Torsional levels of nitrosoethylene

Let φ be the O–N–C–C dihedral angle of nitrosoethylene (SMILES C=CN=O). In cm⁻¹, on 2π-periodic functions,

H = −(d/dφ)F(d/dφ) + V, F = 3.72 + 0.98 cos φ + 0.44 cos 2φ + 0.12 cos 3φ,
V = 1797 + 433 cos φ − 1209 cos 2φ + 266 cos 3φ + 138 cos 4φ + 27 cos 5φ.

V was fitted to MP2/def2-TZVPP energies along a relaxed scan (rms error 10 cm⁻¹), and F to the inverse reduced moment of inertia; the rounded numbers define H. Let E₀ < E₁ < … be the levels whose states are even in φ. Bound the ground level E₀ and the spacings above it, and find what they prove about the shape of nitrosoethylene. All claims are about this model, not about experiment.

Bounds, including derived ones, the tabulated min U and any figure marked "at least", are rounded outwards (lower ones down, upper ones up). Percentages come from the printed numbers.

Between 0° and 180°, V peaks at 0° (1452.0) and 92° (3147.7). The well at 19° has V = 1429.589 and V″ = 1558.53, so its harmonic quantum is √(2·5.06475·1558.53) = 125.647 and its harmonic ground level 1492.413. The well at 180° has V = 0.000 and V″ = 6130.00, so its harmonic quantum is √(2·3.06000·6130.00) = 193.689 and its harmonic ground level 96.845.

For any S(φ), Barta's inequality with exp S gives E₀ ≥ min U, where U = V − (FS′)′ − FS′². A cosine series S makes U a polynomial in cos φ, whose minimum is checked by Sturm's theorem.

S = −27.09 cos φ gives U ≈ 512.7 + 180.4 cos φ − 28.8 cos 2φ + 383.9 cos 3φ + 212.2 cos 4φ + 49.0 cos 5φ, with the minima 83.6 at 51° and 82.9 at 180°.

S = −28.64 cos φ + 0.698 cos 2φ gives a U with the minima 96.5545 at 54° and 96.1431 at 173°.

S = −28.99588 cos φ + 0.83412 cos 2φ + 0.098432 cos 3φ gives a U with the minima 96.22832 at 57°, 96.22619 at 168° and 96.22620 at 180°.

cosines in S | best min U found | distance to the upper bound 96.232363, relative to the zero-point energy 96.2 | time
1 | 82.8 | 14% | 80 ms
2 | 96.143 | 0.093% | 100 ms
3 | 96.2261 | 0.0065% | 200 ms
4 | 96.232360 | 3.1×10⁻⁶% | 300 ms

Excited levels need another argument. Keep cos mφ for m ≤ M. Within the omitted waves H ≥ 3.06m², and only the first 5 of them couple back, so a finite matrix bounds every level from below. That floor passes E₄ only from m ≈ √(1463/3.06) = 21.9. The upper ends are Ritz values, and the results after this table use M = 42. Rows that would repeat the one above are left out.

M | E₀ | E₄ | time
6 | [−266, 159] | [304, 2267] | 7 ms
12 | [55, 98] | [680, 1633] | 10 ms
18 | [96.217, 96.240] | [1144, 1464] | 20 ms
24 | [96.232358, 96.232366] | [1395, 1464] | 20 ms
30 | [96.232362, 96.232363] | [1463.370383, 1463.370384] | 30 ms

In this table Barta's bound with 4 cosines is passed at M = 30. The lowest harmonic level, 96.845, is too high by at least 0.61.

With E₁ in [475.3100, 475.3101], the spacing E₁ − E₀ is 379.07 to 379.08. The same truncation works in the other sector, where the bounds are subtracted before rounding. Among sin mφ, the lowest level is 190.93 to 190.94 above E₀. E₀ is about 1355.8 below the lowest peak, at 0°.

Which levels belong to the well at 19°? A Ritz vector's residual, over the certified distance to the neighbouring levels, bounds the error in any probability (Davis–Kahan), here by 6×10⁻⁷. The weights from 0° to 92°, with its symmetric images, are:

level | energy | weight
E₀ | [96.232362, 96.232363] | ≤ 0.001
E₁ | [475.3100, 475.3101] | ≤ 0.001
E₂ | [842.9320, 842.9321] | ≤ 0.001
E₃ | [1198.4078, 1198.4079] | ≤ 0.001
E₄ | [1463.370383, 1463.370384] | ≥ 0.999

So E₄ is the first of these levels to lie mostly in that range, and it is below the well's rim, 3147.7. That conformer of nitrosoethylene is 1367.1 to 1367.2 cm⁻¹ above the ground level. Against the well at 180°, the minima alone would say 1429.59, and the harmonic levels 1395.57.

Gaps and ratios use the printed bounds unless stated. Intermediate decimals and uncertified values are each rounded from full precision, but the harmonic levels and the differences between wells use the printed ones.